Positive kernels for the spin-3/2 chain with Heisenberg couplings 2/(r² + 1), short-range Ising bonds and single-ion anisotropy

Each site n ∈ ℤ has a spin Sₙ of length 3/2 (ħ = 1), and

H = Σₙ Σᵣ J(r) Sₙ·Sₙ₊ᵣ + Σₙ [0.5 SᶻₙSᶻₙ₊₁ − 0.5 (Sᶻₙ)²],

with J(r) = 2/(r² + 1) for every r ≥ 1. Bound the ground-state energy per site, e, with no cut-off on the range.

Bounds are rounded outwards (lower ones down, upper ones up), and each term of a lower bound, such as the self-energy, is rounded down. Gaps and percentages come from the printed numbers.

For a block of ℓ adjacent spins with total spin T, let Q(ℓ) = T² ≥ 0. Summed over positions, it holds each pair at distance r < ℓ with weight 2(ℓ − r), and each Sₙ² with weight ℓ. Since J = 1, 2/5, 1/5, 2/17, 1/13, 2/37, … is convex, the numbers a(ℓ) = [J(ℓ − 1) − 2J(ℓ) + J(ℓ + 1)]/2 are positive: a(4) = 23/1105, a(5) = 73/8177, a(6) ≈ 0.00441, a(7) ≈ 0.00241, …. Per site, the sum of a(ℓ)Q(ℓ) over ℓ ≥ 4 is ½G(0) Sₙ² + Σᵣ G(r) Sₙ·Sₙ₊ᵣ, where G equals J for r ≥ 3 and continues inwards along a straight line, G(2) = 24/85, G(1) = 31/85 and G(0) = 38/85. G is called a positive kernel because this operator is nonnegative. Odd blocks have half-integer spin and Q ≥ 3/4, so it is even at least (3/4)[a(5) + a(7) + …] ≥ 0.0099.

Taking that operator out of H leaves J − G = 54/85 at r = 1 and 2/17 at r = 2, the short-range terms, and the self-energy −(19/85) Sₙ² = −57/68. Apart from that constant, this is the sum of the translates of

K = (27/85) (S₁·S₂ + S₂·S₃) + (2/17) S₁·S₃ + (1/4) (Sᶻ₁Sᶻ₂ + Sᶻ₂Sᶻ₃) − (1/6) [(Sᶻ₁)² + (Sᶻ₂)² + (Sᶻ₃)²],

and so at least K's lowest level per site. The sectors of K begin at −2.773 for total Sᶻ = ±½ (12 states), −3.5927 for ±3/2 (10), −1.723 for ±5/2 (6), −0.047 for ±7/2 (3) and 144/85 ≈ 1.694 for ±9/2 (1). So e ≥ −3.5927 − 0.8383 + 0.0099 = −4.4211.

A matrix-product state of bond dimension 24, with blocks of over 49 spins bounded piecewise by Cauchy–Schwarz, gives e ≤ −4.147. It has ⟨Q(4)⟩ = 3.60, ⟨Q(5)⟩ = 6.33, ⟨Q(6)⟩ = 4.92, ⟨Q(7)⟩ = 7.63 and ⟨Q(12)⟩ = 8.82. Its Σ a(ℓ)[⟨Q(ℓ)⟩ − min Q(ℓ)] over 4 ≤ ℓ ≤ 49 is 0.203, which is 74% of the gap from −4.147 down to −4.4211.

Using only blocks with ℓ ≥ 6 gives G(0), …, G(4) ≈ 0.1913, 0.1684, 0.1455, 0.1227, 0.09979, so J − G ≈ 0.8316, 0.2545, 0.0773, 0.0179. Sharing each remaining term unevenly among its copies on five spins gives

K = 0.1 S₁·S₂ + 0.3 S₂·S₃ + 0.3316 S₃·S₄ + 0.1 S₄·S₅ + 0.2545 S₂·S₄ + 0.03865 S₁·S₄ + 0.03865 S₂·S₅ + 0.0179 S₁·S₅ − 0.1 Sᶻ₁Sᶻ₂ + 0.3 Sᶻ₂Sᶻ₃ + 0.4 Sᶻ₃Sᶻ₄ − 0.1 Sᶻ₄Sᶻ₅ − 0.2 (Sᶻ₂)² − 0.1 (Sᶻ₃)² − 0.2 (Sᶻ₄)².

The lowest sectors of K begin at −3.877 for total Sᶻ = ±½, −3.8837 for ±3/2, −3.719 for ±5/2 and −3.620 for ±7/2. So e ≥ −3.8837 − 0.3587 (self-energy) + 0.0032 (odd blocks) − 0.0005 (rounding of the couplings) = −4.2397.

Below, couplings that fit in a cluster are bounded by minimizing over density matrices with equal left and right marginals. The longer ones are each set to their least value, −3.75 J(r), or absorbed in a kernel that equals J at those distances. It is the straight line, or an optimized one that may hold any squares of weighted sums of 25 adjacent spins and reweight the odd blocks. A gap is the distance to −4.147 as a fraction of that bound's depth below the infinite-temperature energy of −0.625.

spins | ΣJ beyond the cluster | bond by bond | gap | straight line | gap | optimized | gap | its time
3 | 0.75 | −6.759 | 74% | −4.377 | 6.5% | −4.316 | 4.8% | 0.3 s
4 | 0.55 | −6.479 | 66% | −4.303 | 4.4% | −4.264 | 3.3% | 0.6 s
5 | 0.44 | −5.704 | 44% | −4.237 | 2.6% | −4.210 | 1.8% | 26 s

Altogether −4.210 ≤ e ≤ −4.147. The lower bound comes from the table's optimized entry for five spins, by a separate certificate that is not printed. On five spins the optimized kernel leaves a gap of 0.063, 25 times smaller than the 1.557 from bounding far bonds one by one. The kernels there, and the uncertified means of Sₙ·Sₙ₊ᵣ, are:

r | J | straight-line G | optimized G | mean with the optimized G | in the trial state
0 | – | 0.191 | 0.135 | – | –
1 | 1.0 | 0.168 | 0.116 | −2.628 | −2.641
2 | 0.40 | 0.146 | 0.096 | 2.159 | 2.165
3 | 0.20 | 0.123 | 0.088 | −2.072 | −2.107
4 | 0.12 | 0.100 | 0.086 | 1.985 | 2.071